Closed-walk bounds for the Γ-matrix Kitaev model on a 1/8-depleted diamond lattice, K = (1, 1)

Spins 3/2, each with five anticommuting Hermitian matrices Γ that square to 1, sit on an infinite diamond lattice with 1/8 of its sites removed. Its 3D cell has seven sites (A1, A2, B, C1 to C4), and C4(0,−1,0) is C4 shifted by (0,−1,0) cells. Each cell's twelve bonds form two symmetry classes:
class 1, K₁ = 1: A1–C1, A1–C2, A1–C3, A1–C4(0,−1,0), A2–C1(1,0,0), A2–C2(1,1,0), A2–C3, A2–C4 (making sheets)
class 2, K₂ = 1: B–C1, B–C2(1,0,1), B–C3(0,0,1), B–C4 (making four-arm stars)
A site uses a different Γ for each of its bonds in H = Σ K ΓᵢΓⱼ. Bound the ground-state energy per site, e, without assuming a flux sector.

Bounds are rounded outwards (lower ones down, upper ones up), and any percentage after “over” down. Gaps come from the printed bounds.

Kitaev's mapping turns H into free Majorana fermions with conserved bond signs uᵢⱼ = −uⱼᵢ = ±1. For the best signs, e = −⟨|ε|⟩/2, averaged over the eigenvalues ε of Mᵢⱼ = iKuᵢⱼ. Row sums show |ε| ≤ 4. The moments μₙ = ⟨εⁿ⟩ count closed walks, and odd loops cancel against their reverses. Let w₁, w₂, w₃, w₄, w₅, w₆ be the mean product of iu around these loops, from −1 (π flux) to 1:
w₁: A1–C1–B–C4–A2–C3, four hexagons a cell
w₂: A1–C1–A2(−1,0,0)–C2(0,1,0)–A1(0,1,0)–C4–A2–C3, two octagons a cell
w₃: A1–C1–B–C2(1,0,1)–A2(0,−1,1)–C3(0,−1,1)–B(0,−1,0)–C4(0,−1,0), two octagons a cell
w₄: A1–C2–B(−1,0,−1)–C3(−1,0,0)–A2(−1,0,0)–C1–B–C4–A2–C3, eight decagons a cell
w₅: A1–C3–A2–C4–B–C2(1,0,1)–A2(0,−1,1)–C3(0,−1,1)–B(0,−1,0)–C4(0,−1,0), eight decagons a cell
w₆: A1–C1–B–C4–A2–C1(1,0,0)–A1(1,0,0)–C2(1,0,0)–A2(0,−1,0)–C4(0,−1,0), four decagons a cell
With ΣK² = 4 at A1, 4 at B and 3 at C1,
  μ₂ = 24/7
  μ₄ = 144/7
  μ₆ = 144 + (48/7)w₁
  μ₈ = 7632/7 + (960/7)w₁ + (32/7)w₂ + (32/7)w₃
  μ₁₀ = 60624/7 + 1920w₁ + (800/7)w₂ + (800/7)w₃ + (160/7)w₄ + (160/7)w₅ + (80/7)w₆

Per cell, M maps the amplitudes of four C sites onto only three A and B sites, so 1/7 of the modes are zero in every sector. Leaving those out makes μ₀ = 6/7. Cauchy–Schwarz gives e ≥ −√(μ₀μ₂)/2 ≥ −0.8572. An even polynomial that touches t = |ε| from above at 3/2 and 3 uses more:
  8019 + 6075t² − 432t⁴ + 16t⁶ − 13122t = (2t − 3)²(t − 3)²(99 + 36t + 4t²) ≥ 0.
Averaging gives 13122⟨|ε|⟩ ≤ 147834/7 + (768/7)w₁, which is at most 148602/7, at w₁ = 1. So e ≥ −24767/30618 > −0.8090.

For a trial sector, take u = 1 along each bond as listed, but −1 on A1–C3, B–C1 and A2(0,0,1)–C2(1,1,1), repeated by (1,0,1), (1,−1,0) and (0,1,−1). Then w₁ = 1, w₂ = 1, w₃ = −1, w₄ = 1, w₅ = −1 and w₆ = 1, and this sector has μ₄ = 144/7 and μ₆ = 1056/7. Hölder's inequality gives e ≤ −√(μ₂³/μ₄)/2 ≤ −0.6998, and polynomials under |ε| of degree 8, 12, 16 and 32 give −0.7729, −0.7908, −0.7962 and −0.7990. An uncertified band sum is −0.7996.

Any even polynomial above |ε| on [0, 4] bounds e from below once every loop is given its worst flux. A linear program picks one of each degree, and Sturm's theorem checks it. The last two columns describe the uncertified optimum, and like the gap they use the loop relations.
degree | loop types | e ≥ | with loop relations | relative gap to −0.7990 | touches at t | w₁, w₂, w₃, w₄
2 | 0 | −0.8572 | −0.8572 | 7.3% | 2.0 | –
4 | 0 | −0.8316 | −0.8316 | 4.1% | 1.8, 4.0 | –
6 | 1 | −0.8082 | −0.8082 | 1.2% | 1.4, 2.8 | 1
8 | 3 | −0.8063 | −0.8059 | 0.86% | 1.3, 2.7, 4.0 | 1, 1, −1
10 | 6 | −0.8042 | −0.8019 | 0.36% | 1.1, 2.2, 3.0 | 1, 1, −1, 1
12 | 20 | −0.8042 | −0.8015 | 0.31% | 1.1, 2.1, 3.0, 4.0 | 1, 1, −1, 1
14 | 61 | −0.8042 | −0.8007 | 0.21% | 1.0, 1.8, 2.6, 3.1 | 1, 1, −1, 1
16 | 233 | −0.8042 | −0.8006 | 0.20% | 1.0, 1.8, 2.5, 3.1, 4.0 | 1, 1, −1, 1
Two loops of type 1 merge into one of type 2, whose sign is their product. That relation requires 2w₁ − w₂ ≤ 1. Without the relations, the optimum at degree 8 has w₁ = 1 and w₂ = −1, which makes the left side 3.

The best lower bound is the table's entry for degree 16 with loop relations, from a separate polynomial that isn't printed. So −0.8006 ≤ e ≤ −0.7990. At degree 16 with the loop relations, w₁ ≤ 0.7 would force e ≥ −0.7989, so over 85% of those hexagons have zero flux; and w₂ ≤ 0.41 would force e ≥ −0.7989, so over 70% of those octagons have zero flux. The 0.0016 between the bounds is too wide for this energy argument to fix the sign of w₃. Only w₁, w₂ and w₃ were tested in this way.